An infinite capped chair honeycomb sheet of SiBr, with a cell of 7.3 bohr and model ions

The sheet has two axes of 7.3 bohr at 120°, and each cell holds Si at ±(1/3, 2/3, 0.65) and Br at ±(1/3, 2/3, 4.95), given as two fractions of those axes and a height z in bohr. The atoms are clamped model ions, with Z = 4, r_c = 1 for Si, and Z = 7, r_c = 0.8 for Br. They repel as point charges, and attract an electron by −Z[erf(2r/r_c + 2) + erf(2r/r_c − 2)]/2r. Electrons, N = 22 per cell, move in all of three-dimensional space with kinetic energy p²/2 and repulsion 1/r (atomic units). Bound the ground-state energy per cell, e, in the limit of large periodic supercells.

Bounds are rounded outwards (lower ones down, upper ones up). Gaps and percentages come from the printed numbers.

From below. Replace the repulsion by erf(r/s)/r with s = 1.5, which is smaller and has a positive Fourier transform. Its energy then lies above its tangent at any reference charge (Onsager). Neutralize each ion by Gaussian clouds ∝ exp(−r²/w²), with the charges Si 2.2 (w = 1.9) + 1.8 (w = 2.7); Br 7 (w = 1.6). The electrons become independent, and a cloud of charge q adds q erf(r/√(w² + s²))/r to its ion's potential, which makes it short-ranged:

r | 0.4 | 0.9 | 2 | 3 | 4
Si | 1.2 | −0.11 | −0.59 | −0.16 | −0.041
Br | 2.2 | −1.6 | −0.69 | −0.12 | −0.017

The constants per cell are −N/(s√π) = −8.275 for the electrons' self-energy, −25.497 for the clouds', and 1.757 from the leftover repulsions Σqq′ erfc(d/√(w² + w′² + s²))/d between sites at distance d. They come from these pairs, at unrounded d:

pair | d | number per cell | energy
Si–Br | 4.300 | 2 | 0.730
Si–Si | 4.411 | 3 | 0.884
Si–Br | 7.009 | 6 | 0.056
Si–Si | 7.300 | 6 | 0.063
Br–Br | 7.300 | 6 | 0.006
others | – | – | 0.018

Neumann walls can only lower the levels, so cut space at a centred slab of thickness 19. Outside it the potential exceeds −0.0052, so nothing there lies below the Fermi level, −0.110. Each screened ion's potential is negative from the walls on, so adding its mirror images lowers the potential inside and makes it periodic. Those bands are certified with 1897 cosine and plane waves, where a Schur complement for the others costs 0.089, and on 81 k-points, where concavity in k costs 0.045. With both allowances they sum to at least −8.256, and the occupied ones, with all but the farthest waves' part of that complement, are:

band | near k = 0 | sampled range | electrons | energy
1 | −0.780 | −0.780 to −0.772 | 2 | −1.549
2 | −0.778 | −0.778 to −0.772 | 2 | −1.548
3 | −0.529 | −0.529 to −0.425 | 2 | −0.962
4 | −0.360 | −0.425 to −0.359 | 2 | −0.762
5 | −0.288 | −0.307 to −0.288 | 2 | −0.592
6 | −0.223 | −0.293 to −0.223 | 2 | −0.560
7 | −0.223 | −0.288 to −0.223 | 2 | −0.509
8 | −0.217 | −0.258 to −0.217 | 2 | −0.487
9 | −0.217 | −0.246 to −0.217 | 2 | −0.472
10 | −0.110 | −0.244 to −0.110 | 2 | −0.434
11 | −0.110 | −0.210 to −0.110 | 2 | −0.327
The energies total −8.202. Concavity, the farthest waves and rounding take off another 0.054.

From above. Take Bloch orbitals that vanish on the walls (1806 waves, periodic parts frozen around each of 25 k-points). Confining the electric field to the slab can only raise its energy (Thomson), which bounds the electrostatics by an Ewald sum over mirror images, whose cores only repel. The freezing damps exchange at separation r by no more than a factor 1 − (r/17)², and what lies beyond is negative and dropped.

trial state | kinetic | ions and Hartree ≤ | exchange ≤ | e ≤ | time
unpolarized | 11.463 | −38.347 | −6.743 | −33.62 | 30 s

The lower bound depends on the clouds as follows, each with its own s. The sums list the three constants in the order above, and gaps are relative to the trial state's exchange energy.

clouds | s | constants + bands | e ≥ | gap to −33.62, over 6.743 | time
points (w = 0) | 2.3 | −5.397 − 31.889 + 0.180 − 7.869 | −44.98 | 168% | 11 s
Si 4 (w = 2.2); Br 7 (w = 1.6) | 1.5 | −8.275 − 25.594 + 1.511 − 7.917 | −40.28 | 99% | 12 s
Si 2.2 (w = 1.9) + 1.8 (w = 2.7); Br 7 (w = 1.6) | 1.5 | −8.275 − 25.497 + 1.757 − 8.256 | −40.28 | 99% | 12 s

At fixed clouds, s trades two losses, measured here in the best trial state: the dropped repulsion erfc(r/s)/r, mirror images included, and the energy of the density's fluctuations about its mean.

s | dropped repulsion | fluctuations | constants + bands | e ≥
0.68 | 0.618 | 12.0 | −18.253 − 28.966 + 1.202 − 2.044 | −48.07
1 | 1.34 | 6.67 | −12.412 − 27.772 + 1.359 − 3.402 | −42.23
1.5 | 2.98 | 3.30 | −8.275 − 25.497 + 1.757 − 8.256 | −40.28
1.9 | 4.65 | 2.11 | −6.533 − 23.576 + 2.236 − 13.232 | −41.11
2.2 | 6.06 | 1.57 | −5.642 − 22.174 + 2.711 − 17.213 | −42.32

The walls can also be moved in. The spreads are the electrons' uncertified rms z.

slab | potential outside ≥ | e ≥ (Neumann) | spread | e ≤ (Dirichlet) | spread
15 | −0.28 | −41.10 | some at the floor | −33.17 | 4.09
17 | −0.044 | −40.31 | 4.22 | −33.57 | 4.16
19 | −0.0052 | −40.28 | 4.19 | −33.62 | 4.19

So −40.28 ≤ e ≤ −33.62, a gap of 0.303 per electron. Per cell it is 99% of the trial exchange energy and 20% of the upper bound's size. Narrowing the slab to 15 costs 0.82 below and 0.45 above, and there the proved floor outside, which is not sharp, limits the Fermi level. At s = 1.5 the two losses make up 44.7% and 49.5% of the gap, and the band sum's allowances 2.0%, which leaves 3.8% for the rest.